Ground-state bootstrap of coupled anharmonic modes

On the whole of ℝ², with ħ = 1, H = ½(p_x² + p_y²) + V and
  V = −x² + 0.1x⁴ + y² + 0.25y⁴ + 0.5xy − 0.25xy³.
Bound the ground energy E₀ on both sides.

Bounds, including derived ones, are rounded outwards (lower ones down, upper ones up). Widths, growth factors and percentages come from the printed numbers, and keep two significant digits.

The ground state is invariant under (x, y) → (−x, −y). The partial derivatives of V are
  V_x = 0.4x³ − 0.25y³ − 2x + 0.5y
  V_y = −0.75xy² + y³ + 0.5x + 2y
Stationarity, ⟨[H, O]⟩ = 0, gives
  O = xp_x: ⟨p_x²⟩ = 0.4⟨x⁴⟩ − 0.25⟨xy³⟩ − 2⟨x²⟩ + 0.5⟨xy⟩
  O = yp_y: ⟨p_y²⟩ = −0.75⟨xy³⟩ + ⟨y⁴⟩ + 0.5⟨xy⟩ + 2⟨y²⟩
  O = xp_y − yp_x: −0.4⟨x³y⟩ − 0.75⟨x²y²⟩ + ⟨xy³⟩ + 0.25⟨y⁴⟩ + 0.5⟨x²⟩ + 4⟨xy⟩ − 0.5⟨y²⟩ = 0
So E₀ = ⟨ε⟩, with ε = 0.3x⁴ − 0.75xy³ + 0.75y⁴ − 2x² + xy + 2y².

Every state has ⟨O†O⟩ ≥ 0, and the ground state also has ⟨O†[H, O]⟩ ≥ 0, as O cannot lower its energy. For O = ∂_x + W, with a polynomial W, these are ⟨P⟩ ≥ 0 and ⟨N⟩ ≥ 0, where
  P = xV_x + W² − W_x, N = ½V_xx − 2WV_x + 0.5|∇W|², and likewise in the other variables.

From below:
  O = ∂_x + 0.1x + 0.2y: P₁ = 0.4x⁴ − 0.25xy³ − 1.99x² + 0.54xy + 0.04y² − 0.1
  O = ∂_y + 0.2x + 1.4y: P₂ = −0.75xy³ + y⁴ + 0.04x² + 1.06xy + 3.96y² − 1.4
  ε − 0.5P₁ − 0.5P₂ = 0.1x⁴ − 0.25xy³ + 0.25y⁴ − 1.025x² + 0.2xy + 0.75
This equals −2.07 + vᵀGv, where the positive pivots of G's Gaussian elimination show that it is a sum of squares:
  v = (y², xy, x², 1), G = [0.25, −0.125, −0.036, 0; −0.125, 0.072, 0, 0.1; −0.036, 0, 0.1, −0.5125; 0, 0.1, −0.5125, 2.82], pivots ≈ 0.25, 0.0095, 0.061, 0.049
Hence E₀ ≥ −2.07.

From above:
  O = ∂_x + 0.5x: N₃ = −0.4x⁴ + 0.25xy³ + 2.6x² − 0.5xy − 0.875
  O = ∂_y + 1.9y: N₄ = 2.85xy³ − 3.8y⁴ − 2.65xy − 6.1y² + 2.805
  −ε − 0.8N₃ − 0.3N₄ = 0.02x⁴ − 0.305xy³ + 0.39y⁴ − 0.08x² + 0.195xy − 0.17y² − 0.1415
This equals −0.36 + vᵀGv:
  v = (y², xy, x², 1), G = [0.39, −0.1525, −0.045, −0.085; −0.1525, 0.09, 0, 0.0975; −0.045, 0, 0.02, −0.04; −0.085, 0.0975, −0.04, 0.2185], pivots ≈ 0.39, 0.030, 0.0046, 0.030
Hence E₀ ≤ 0.36.

Give weight 1 to x and y and weight 2 to each momentum. Both conditions, for all O up to a total weight, and stationarity, for products of two such O, form a semidefinite program in the moments. Its least and greatest ⟨H⟩ bound E₀, and its duals are checked exactly. The width between the bounds is relative to the zero-point energy, E₀ − min V ≈ 1.90.

constraints | free moments | lower | upper | width | seconds
⟨V⟩ with position moments only | 8 | −2.7492 | none | — | 0.02
weight 2, without ⟨O†[H, O]⟩ ≥ 0 | 7 | −2.01 | none | — | 0.02
weight 2 (8 operators) | 7 | −2.01 | 0.14 | 1.1 | 0.04
weight 3 (16 operators) | 15 | −0.96 | 0.02 | 0.52 | 0.08
weight 4 (30 operators) | 24 | −0.8585 | −0.53 | 0.17 | 0.2
weight 5 (50 operators) | 39 | −0.85057 | −0.834 | 0.0087 | 0.6
weight 6 (80 operators) | 55 | −0.849713 | −0.8435 | 0.0033 | 2
weight 7 (120 operators) | 79 | −0.8496421 | −0.84942 | 1.2×10⁻⁴ | 12
weight 8 (175 operators) | 104 | −0.84963989 | −0.84963968 | 1.1×10⁻⁷ | 46

Trial states give E₀ ≤ −0.8411 (Hartree product) and E₀ ≤ −0.84963980 (44 oscillator states a variable). The bootstrap's upper bound passes the first at weight 6.

With constraints left out at weight 6, each bound's distance from the opposite end of the best interval, [−0.84963989, −0.84963980], grows by the factor in brackets:

restriction | lower | upper
momenta appear in no product | −1.05 (×2700) | 0.05 (×150)
no O above weight 2 mixes variables | −0.8540 (×60) | −0.827 (×3.7)
⟨O†O⟩ only without momenta | −0.84980 (×2.2) | −0.8432 (×1.0)
⟨O†[H, O]⟩ ≥ 0 only to weight 5, stationarity kept | −0.85057 (×13) | −0.834 (×2.5)
no O of weight 6 acts on x | −0.85056 (×13) | −0.836 (×2.2)

The same constraints bound other means. The further columns are uncertified.

mean of | certified at weight 6 | a loose optimum at weight 2, without ⟨O†[H, O]⟩ ≥ 0 | Hartree product state
x² | [4.453, 4.506] | 5.27 | 4.51
y² | [0.31513, 0.31547] | 0.44 | 0.32
xy | [−0.4182, −0.4123] | −0.70 | −0.41
x⁴ | [24.69, 25.07] | 27.85 | 25.08
p_x² | [0.840, 0.884] | 0.060 | 0.89

The variance of x is at least 4.453, so the dipole sum rule makes its polarizability at least 4 × 4.453² ≥ 79.316. A Gaussian with variances 0.27 and 0.27, centred at (2.1, −0.2), gives E₀ ≤ −0.8124, above the best upper bound by 2.0% of the zero-point energy. The harmonic approximation min V + ½Σω, with min V ≈ −2.749 and ω ≈ 1.90, 2.12, gives −0.739, which is provably too high.